Order of two Bloch levels at k = (1/2, 1/2, 0) in a body-centred tetragonal lattice with space group I4

A particle in the infinite continuum has H = −∇² + V, with

V = −C₁ + 0.8 C₂
C₁ = cos x cos z + cos y cos z
C₂ = cos(2x + y) sin z + cos(x − 2y) sin z

The coordinates are the phases bᵢ·r of the conventional cell's reciprocal basis, so ∇² = ∂x² + ∂y² + 0.75∂z², with energies in units of ħ²b₁²/2m. Reciprocal vectors G = (h, j, l) have integer entries with h + j + l even, and |G|² = h² + j² + 0.75l².

At Bloch vector k = (1/2, 1/2, 0), sector A is even under (x, y, z) → (−x, −y, z). Sector B is odd under (−x, −y, z). Bound their lowest levels, E_A and E_B, and Δ = E_B − E_A.

Bounds are rounded outwards (lower ones down, upper ones up). Percentages, and bounds on Δ for this V, come from the printed numbers.

Term by term V ≥ −(1×2 + 0.8×2) = −3.6, and subdividing the cell proves V ≥ v = −2.57.

Sector A has symmetrized waves of kinetic energy 0.5, 1.25, 1.25, …, of which 17 are needed.

function | kinetic energy t | mean square
f₁ = cos(x/2 + y/2) | 0.5 | 1/2
f₂ = cos(x/2 − y/2) cos z | 1.25 | 1/4
f₃ = cos(3x/2 − y/2) | 2.5 | 1/2
f₄ = cos(x/2 − 3y/2) | 2.5 | 1/2
f₅ = cos(3x/2 + y/2) cos z | 3.25 | 1/4
f₆ = cos(3x/2 + y/2) sin z | 3.25 | 1/4
f₇ = cos(x/2 + 3y/2) cos z | 3.25 | 1/4
f₈ = cos(x/2 + y/2) cos 2z | 3.5 | 1/4
f₉ = cos(3x/2 − 3y/2) sin z | 5.25 | 1/4
f₁₀ = cos(3x/2 − y/2) cos 2z | 5.5 | 1/4
f₁₁ = cos(x/2 − 3y/2) cos 2z | 5.5 | 1/4
f₁₂ = cos(x/2 − 3y/2) sin 2z | 5.5 | 1/4
f₁₃ = cos(x/2 − 5y/2) sin z | 7.25 | 1/4
f₁₄ = cos(3x/2 + 3y/2) sin 2z | 7.5 | 1/4
f₁₅ = cos(5x/2 + 3y/2) sin z | 9.25 | 1/4
f₁₆ = cos(5x/2 + y/2) sin 2z | 9.5 | 1/4
f₁₇ = cos(3x/2 − 5y/2) sin 2z | 11.5 | 1/4

C₁f₁ = f₂ + (1/2) f₅ + (1/2) f₇
C₂f₁ = (1/2) f₆ + (1/2) f₉ + (1/2) f₁₃ + (1/2) f₁₅
Vf₁ = −f₂ − 0.5 f₅ + 0.4 f₆ − 0.5 f₇ + 0.4 f₉ + 0.4 f₁₃ + 0.4 f₁₅
C₁f₂ = (1/2) f₁ + (1/4) f₃ + (1/4) f₄ + (1/2) f₈ + (1/4) f₁₀ + (1/4) f₁₁
C₂f₂ = (1/4) f₁₂ + (1/4) f₁₄ + (1/4) f₁₆ + (1/4) f₁₇
Vf₂ = −0.5 f₁ − 0.25 f₃ − 0.25 f₄ − 0.5 f₈ − 0.25 f₁₀ − 0.25 f₁₁ + 0.2 f₁₂ + 0.2 f₁₄ + 0.2 f₁₆ + 0.2 f₁₇

So f₁ has energy θ = 0.5, and squared couplings (after normalization) w₂ = 1²/2 = 0.5, w₅ = 0.5²/2 = 0.125, w₆ = 0.4²/2 = 0.08, w₇ = 0.5²/2 = 0.125, w₉ = 0.4²/2 = 0.08, w₁₃ = 0.4²/2 = 0.08 and w₁₅ = 0.4²/2 = 0.08. Orthogonal to f₁ and f₂, H ≥ t + v ≥ 1.25 − 2.57 = −1.32. So E = −1.33 is a lower bound if the Schur complement of H − E on f₁ and f₂ is nonnegative. Each other function lowers that by at most the product of its couplings over t + v − E, which leaves 1/2 × [[a, b], [b, c]], with
a = 1.83 − 0.33/2.01 − 0.08/4.01 − 0.08/6.01 − 0.08/8.01 ≥ 1.622
c = 1.29 − 0.125/1.26 − 0.125/2.26 − 0.0825/4.26 − 0.02/6.26 − 0.02/8.26 − 0.02/10.26 ≥ 1.108
b = −0.5
As a > 0 and ac ≥ b², E_A ≥ −1.33. From above, f₁ + u f₂ has energy (0.5 − u + 0.625 u²)/(1 + 0.5 u²), and u = 0.85 gives E_A ≤ 0.08.

Sector B starts at t = 0.5, 1.25, 1.25, …, of which 18 are needed.

function | t | mean square
g₁ = sin(x/2 + y/2) | 0.5 | 1/2
g₂ = sin(3x/2 − y/2) | 2.5 | 1/2
g₃ = sin(3x/2 + y/2) sin z | 3.25 | 1/4
g₄ = sin(3x/2 + y/2) cos z | 3.25 | 1/4
g₅ = sin(x/2 + 3y/2) cos z | 3.25 | 1/4
g₆ = sin(x/2 + y/2) sin 2z | 3.5 | 1/4
g₇ = sin(x/2 + y/2) cos 2z | 3.5 | 1/4
g₈ = sin(3x/2 + 3y/2) | 4.5 | 1/2
g₉ = sin(3x/2 − 3y/2) sin z | 5.25 | 1/4
g₁₀ = sin(3x/2 − y/2) cos 2z | 5.5 | 1/4
g₁₁ = sin(5x/2 + y/2) | 6.5 | 1/2
g₁₂ = sin(x/2 − 5y/2) sin z | 7.25 | 1/4
g₁₃ = sin(3x/2 + 3y/2) cos 2z | 7.5 | 1/4
g₁₄ = sin(5x/2 + 3y/2) sin z | 9.25 | 1/4
g₁₅ = sin(5x/2 + y/2) cos 2z | 9.5 | 1/4
g₁₆ = sin(x/2 + 5y/2) sin 2z | 9.5 | 1/4
g₁₇ = sin(5x/2 − 3y/2) sin 2z | 11.5 | 1/4
g₁₈ = sin(7x/2 + 3y/2) sin 2z | 17.5 | 1/4

C₁g₁ = (1/2) g₄ + (1/2) g₅
C₂g₁ = −(1/2) g₃ + (1/2) g₉ − (1/2) g₁₂ + (1/2) g₁₄
Vg₁ = −0.4 g₃ − 0.5 g₄ − 0.5 g₅ + 0.4 g₉ − 0.4 g₁₂ + 0.4 g₁₄
C₁g₄ = (1/4) g₁ + (1/4) g₂ + (1/4) g₇ + (1/4) g₈ + (1/4) g₁₀ + (1/4) g₁₁ + (1/4) g₁₃ + (1/4) g₁₅
C₂g₄ = −(1/4) g₆ + (1/4) g₁₆ + (1/4) g₁₇ + (1/4) g₁₈
Vg₄ = −0.25 g₁ − 0.25 g₂ − 0.2 g₆ − 0.25 g₇ − 0.25 g₈ − 0.25 g₁₀ − 0.25 g₁₁ − 0.25 g₁₃ − 0.25 g₁₅ + 0.2 g₁₆ + 0.2 g₁₇ + 0.2 g₁₈

Here θ = 0.5, and w₃ = 0.4²/2 = 0.08, w₄ = 0.5²/2 = 0.125, w₅ = 0.5²/2 = 0.125, w₉ = 0.4²/2 = 0.08, w₁₂ = 0.4²/2 = 0.08 and w₁₄ = 0.4²/2 = 0.08. Keeping g₁ and g₄, with E = −1.33 below 1.25 − 2.57:
a = 1.83 − 0.205/2.01 − 0.08/4.01 − 0.08/6.01 − 0.08/8.01 ≥ 1.684
c = 2.29 − 0.0625/1.26 − 0.05125/2.26 − 0.0625/3.26 − 0.03125/4.26 − 0.0625/5.26 − 0.03125/6.26 − 0.05125/8.26 − 0.02/10.26 − 0.02/16.26 ≥ 2.164
b = −0.25
As a > 0 and ac ≥ b², E_B ≥ −1.33. From above, g₁ + u g₄ has energy (0.5 − 0.5 u + 1.625 u²)/(1 + 0.5 u²), and u = 0.18 gives E_B ≤ 0.46.

So far −1.41 ≤ Δ ≤ 1.79, which leaves the order open. Now let P project on a sector's n functions of least kinetic energy, listed above or not. Ritz's upper bound ignores the rest. Schur's lower bound keeps the couplings to them, but lowers V to −2.57 among them. Aronszajn's lowers W = V + 2.57 ≥ 0 to WP(PWP)⁻¹PW, and also bounds the second level, which Temple's inequality needs.

sector | n | Ritz (upper) | Schur | Aronszajn | Temple | (upper − best lower)/splitting | time
A | 1 | 0.50 | −1.59 | −1.40 | no bound | 423% | 4 ms
A | 3 | 0.08 | −0.47 | −0.37 | no bound | 100% | 4 ms
A | 9 | −0.03 | −0.21 | −0.18 | −0.67 | 33% | 5 ms
A | 20 | −0.087 | −0.115 | −0.114 | −0.242 | 6.0% | 5 ms
A | 44 | −0.1051 | −0.1076 | −0.1075 | −0.1276 | 0.53% | 10 ms
A | 107 | −0.107082 | −0.107108 | −0.107107 | −0.107560 | 0.0056% | 31 ms
A | 240 | −0.10710468 | −0.10710476 | −0.10710476 | −0.10710698 | 1.8×10⁻⁵% | 0.1 s
B | 1 | 0.50 | −1.33 | −1.33 | no bound | 407% | 4 ms
B | 3 | 0.50 | −0.28 | −0.17 | no bound | 149% | 4 ms
B | 9 | 0.384 | 0.303 | 0.309 | −0.119 | 17% | 5 ms
B | 20 | 0.364 | 0.331 | 0.332 | 0.082 | 7.1% | 6 ms
B | 44 | 0.34270 | 0.34186 | 0.34188 | 0.32771 | 0.18% | 11 ms
B | 107 | 0.342042 | 0.342017 | 0.342017 | 0.341249 | 0.0056% | 33 ms
B | 240 | 0.34201982 | 0.34201975 | 0.34201975 | 0.34201641 | 1.6×10⁻⁵% | 0.1 s

Hence 0.44912443 ≤ Δ ≤ 0.44912458, and A is lower. Among all the levels at this k (uncertified), E_A is band 1 and E_B is band 2.

First-order perturbation theory gives Δ = 0, missing the splitting. Second order gives 0.5 − 0.5/0.75 − 0.33/2.75 − 0.08/4.75 − 0.08/6.75 − 0.08/8.75 ≈ −0.324503 for A, which is provably too low, by about 48% of |Δ|. For B it gives 0.5 − 0.33/2.75 − 0.08/4.75 − 0.08/6.75 − 0.08/8.75 ≈ 0.342163, which is provably too high, by about 0.032% of |Δ|.

By Hellmann–Feynman, ⟨C⟩ is a level's slope in that term's amplitude. Every term has mean 0 in f₁ and g₁. The means in the converged states are uncertified, and the last column is proved.

term | mean in state A | in state B | Δ without the term
C₁ | 0.90 | 0.19 | [−0.000001, 0.000001]
C₂ | −0.12 | −0.16 | [0.465, 0.466]